The one-dimensional soft-Coulomb model of H₄

Four electrons on a continuous line repel by w(r) = 1/√(r² + 1), in atomic units. Fixed nuclei of charges 1, 1, 1 and 1 at x = −4.25, −1.75, 1.25 and 4.25 attract each with v(x) = −1/√((x + 4.25)² + 1) − 1/√((x + 1.75)² + 1) − 1/√((x − 1.25)² + 1) − 1/√((x − 4.25)² + 1). E is the lowest singlet, and E′ the lowest triplet. Nuclear repulsion is not included.

Bounds, including those on v and orbital energies, are rounded outwards (lower ones down, upper ones up). Gaps come from the printed numbers.

Cutting the line at ±15 with Neumann conditions can only lower E, and v ≥ −0.282 outside. With one, two, three or four electrons out there, their repulsion dropped and the rest bounded as below, the energy is at least −3.757 − 0.282 = −4.039, −2.908 − 2 × 0.282 = −3.472, −1.647 − 3 × 0.282 = −2.493 or −4 × 0.282 = −1.128. So a lower bound for |x| < 15 holds on the whole line, up to −4.039.

At the nuclei, v(−4.25) = −1 − 1/√7.25 − 1/√31.25 − 1/√73.25 = −1.667, v(−1.75) = −1/√7.25 − 1 − 1/√10 − 1/√37 = −1.852, v(1.25) = −1/√31.25 − 1/√10 − 1 − 1/√10 = −1.811 and v(4.25) = −1/√73.25 − 1/√37 − 1/√10 − 1 = −1.597. Inside the cuts, orbitals 1 to 6 have energies of at least −1.647, −1.499, −1.297, −1.136, −0.842, −0.650. Dropping w gives E ≥ −2 × 1.647 − 2 × 1.499 = −6.292.

A preliminary trial state gives E ≤ −4.25. Bazley's inequality w ≥ P[P(w + c)⁻¹P]⁻¹P − c holds for any projection P and shift c > 0. If P keeps the orbital products with energy under the cutoff −4.25 + 6c, all others stay at or above −4.25, and a finite matrix gives the bound. Projected singly, the pairs in the orbitals (1,1,2,2), even or odd under exchange, would trade means for harmonic means:
pair | number | ⟨w⟩ | 1/⟨1/(w + 0.05)⟩ − 0.05
(1,1) even | 1 | 0.548 | 0.433
(1,2) odd | 3 | 0.432 − 0.147 ≈ 0.285 | 0.248
(1,2) even | 1 | 0.432 + 0.147 ≈ 0.579 | 0.459
(2,2) even | 1 | 0.449 | 0.306
First order is about −6.292 + 0.548 + 3 × 0.285 + 0.579 + 0.449 ≈ −3.861. The cutoff −3.95 keeps 345 singlets and gives −4.269. The best trial state's main configurations in the first eight orbitals have these uncertified weights.
orbitals | energy | in that matrix's lowest state | in the best trial state
(1,1,2,2) | −2 × 1.647 − 2 × 1.499 = −6.292 | 0.4039 | 0.3977
(1,1,2,4) | −2 × 1.647 − 1.499 − 1.136 = −5.929 | 0.1804 | 0.1801
(1,2,2,3) | −1.647 − 2 × 1.499 − 1.297 = −5.942 | 0.1673 | 0.1655
(1,1,2,3) | −2 × 1.647 − 1.499 − 1.297 = −6.090 | 0.0622 | 0.0619
(1,1,3,3) | −2 × 1.647 − 2 × 1.297 = −5.888 | 0.0330 | 0.0338
(1,2,3,4) | −1.647 − 1.499 − 1.297 − 1.136 = −5.579 | 0.0314 | 0.0315
(1,1,2,6) | −2 × 1.647 − 1.499 − 0.650 = −5.443 | 0.0210 | 0.0215
all others | – | 0.1008 | 0.1080

Rayleigh–Ritz with walls at ±15 gives upper bounds, and gaps are relative to w's effect, 2.03.
c | cutoff | Neumann states | lower | upper | gap | time
0.05 | −3.95 | 345 | −4.2681 | −4.2618 | 0.31% | 0.13 s
0.2 | −3.05 | 1216 | −4.2652 | −4.2632 | 0.099% | 0.72 s
So −4.2652 ≤ E ≤ −4.2632. Removing electrons in turn (the least spin is lowest, by Lieb–Mattis) leaves H₄⁺ in [−3.75549, −3.75510], costing 0.50771 to 0.51010, then H₄²⁺ in [−2.90744, −2.90743], costing 0.84766 to 0.84806, then H₄³⁺ in [−1.64632, −1.64631], costing 1.26111 to 1.26113.

The same method encloses the other state.
state | bound without w (inside the cuts) | main orbitals and weight | lower | upper | minus E
lowest triplet | −6.090 | (1,1,2,3), 51% | −4.1989 | −4.1958 | [0.0643, 0.0694]

Moving the four nuclei gives:
spacings | nuclear repulsion | that plus E | E′ − E
1.5, 2, 2 | 2.1453 | [−2.8732, −2.8675] | [0.1594, 0.1735]
2, 2.5, 2.5 | 1.7445 | [−2.8549, −2.8507] | [0.1050, 0.1155]
2.5, 3, 3 | 1.46397 | [−2.8013, −2.7992] | [0.0643, 0.0694]
3, 3.5, 3.5 | 1.2587 | [−2.7509, −2.7485] | [0.0336, 0.0408]
4, 4.5, 4.5 | 0.9804 | [−2.6934, −2.6922] | [0.0077, 0.0107]
The total rises at each step outwards.